Random springs in a harmonic ABAB chain: the zero-point energy

Atoms of mass 1 (A) and 3 (B) on the infinite ABAB chain (sites of two types alternate) have one displacement x each. An A site (1/2 of all) has 2 neighbours, and a B site has 2 neighbours. A bond costs ½K(x_i − x_j)², with K = 1. Independently, with probability 1/3, each bond has its stiffness multiplied by 4.
Bound the quantum ground-state energy per atom, e, with ħ = 1.

Bounds and ranges, including those in percent, are rounded outwards (lower ends down, upper ends up). Gaps and other percentages come from the printed bounds.

Let ξ = 1 or 4 be the factor on a bond's stiffness, so that ξ_k = ⟨ξᵏ⟩ = 2, 6, 22, 86. With D the force-constant matrix in mass-weighted coordinates, e = ½ tr √D per atom. This is 0.50646 to 0.50650 if every ξ = 1, and 1.01292 to 1.01300 if every ξ = 4. It is jointly concave in the ξ's and, as a trace norm, jointly convex in their square roots. By Jensen's inequality, the uniform crystal with ξ = 2 gives e ≤ 0.7163, and that with ξ = 16/9 = ⟨√ξ⟩² gives e ≥ 0.6752. The latter is also the energy of two pure domains, up to rounding.

At most μ₀ = 1 mode per atom can have ω > 0. The moments μ_k = tr Dᵏ per atom are sums over closed walks on the springs. Staying on one has the weight K(1/m_i + 1/m_j), and stepping to another at the same atom ±K/m. Using one bond j times brings a factor ξ_j:
μ₁ = (4/3)ξ₁ = 8/3
μ₂ = (16/9)ξ₂ + (10/9)ξ₁² = 136/9
μ₃ = (64/27)ξ₃ + (40/9)ξ₁ξ₂ = 2848/27
μ₄ = (256/81)ξ₄ + (640/81)ξ₁ξ₃ + (134/27)ξ₂² + (4/9)ξ₁²ξ₂ = 65512/81

Now 2e sums ω over the modes, and μ_k sums ω²ᵏ. By Hölder's inequality, e ≤ ½√(μ₀μ₁) ≤ 0.8165 and e ≥ ½√(μ₁³/μ₂) ≥ 0.5601. Polynomials that are nonnegative for ω ≥ 0 and have no odd power beyond ω, summed over the modes, do better:
(ω − 1)²(ω − 2.5)²(ω² + 7ω + 14.75) = ω⁶ − 17ω⁴ + 138.1875ω² − 214.375ω + 92.1875 ≥ 0, so 428.75e ≤ 92.1875μ₀ + 138.1875μ₁ − 17μ₂ + μ₃, or e ≤ 0.7214.
ω(ω − 1.5)²(ω − 3)²(44ω³ + 396ω² + 1251ω + 1458) = 44ω⁸ − 1026ω⁶ + 8322.75ω⁴ − 33716.25ω² + 29524.5ω ≥ 0, so 59049e ≥ 33716.25μ₁ − 8322.75μ₂ + 1026μ₃ − 44μ₄, or e ≥ 0.6228.

Such polynomials with n double roots need the moments up to μ_2n, and the best roots are Gauss nodes. The moments are exact, from an expansion in the fluctuations of ξ with the listed number of terms.
n | μ_2n/μ_(2n−1) | terms | e ≥ | e ≤ | gap/upper bound | seconds from n − 1 to n
2 | 7.67 | 48 | 0.627 | 0.719 | 13% | 0.001
3 | 8.48 | 128 | 0.652 | 0.701 | 7.0% | 0.001
4 | 8.99 | 312 | 0.6647 | 0.6906 | 3.8% | 0.002
5 | 9.29 | 712 | 0.6712 | 0.6887 | 2.5% | 0.003
6 | 9.46 | 1568 | 0.6731 | 0.6866 | 2.0% | 0.004
8 | 9.62 | 7072 | 0.6766 | 0.6844 | 1.1% | 0.01
10 | 9.69 | 30208 | 0.6784 | 0.6834 | 0.73% | 0.05
12 | 9.75 | 125312 | 0.6792 | 0.6829 | 0.54% | 0.3
14 | 9.80 | 511488 | 0.67981 | 0.68247 | 0.39% | 2
16 | 9.85 | 2068992 | 0.68021 | 0.68223 | 0.30% | 10
In all, 0.68021 ≤ e ≤ 0.68223.

The random mixture lies 0.7% to 1.1% above two pure domains. At other probabilities, with n = 15:
probability | μ₁ | μ₂ | e ≥ | e ≤ | excess over domains
0.1 | 26/15 | 569/90 | 0.55807 | 0.56036 | 0.1% to 0.6%
0.25 | 7/3 | 853/72 | 0.63680 | 0.63918 | 0.5% to 1.0%
0.5 | 10/3 | 397/18 | 0.76553 | 0.76769 | 0.7% to 1.1%
0.75 | 13/3 | 2413/72 | 0.89074 | 0.89261 | 0.4% to 0.8%
0.9 | 74/15 | 3689/90 | 0.96404 | 0.96566 | 0.1% to 0.4%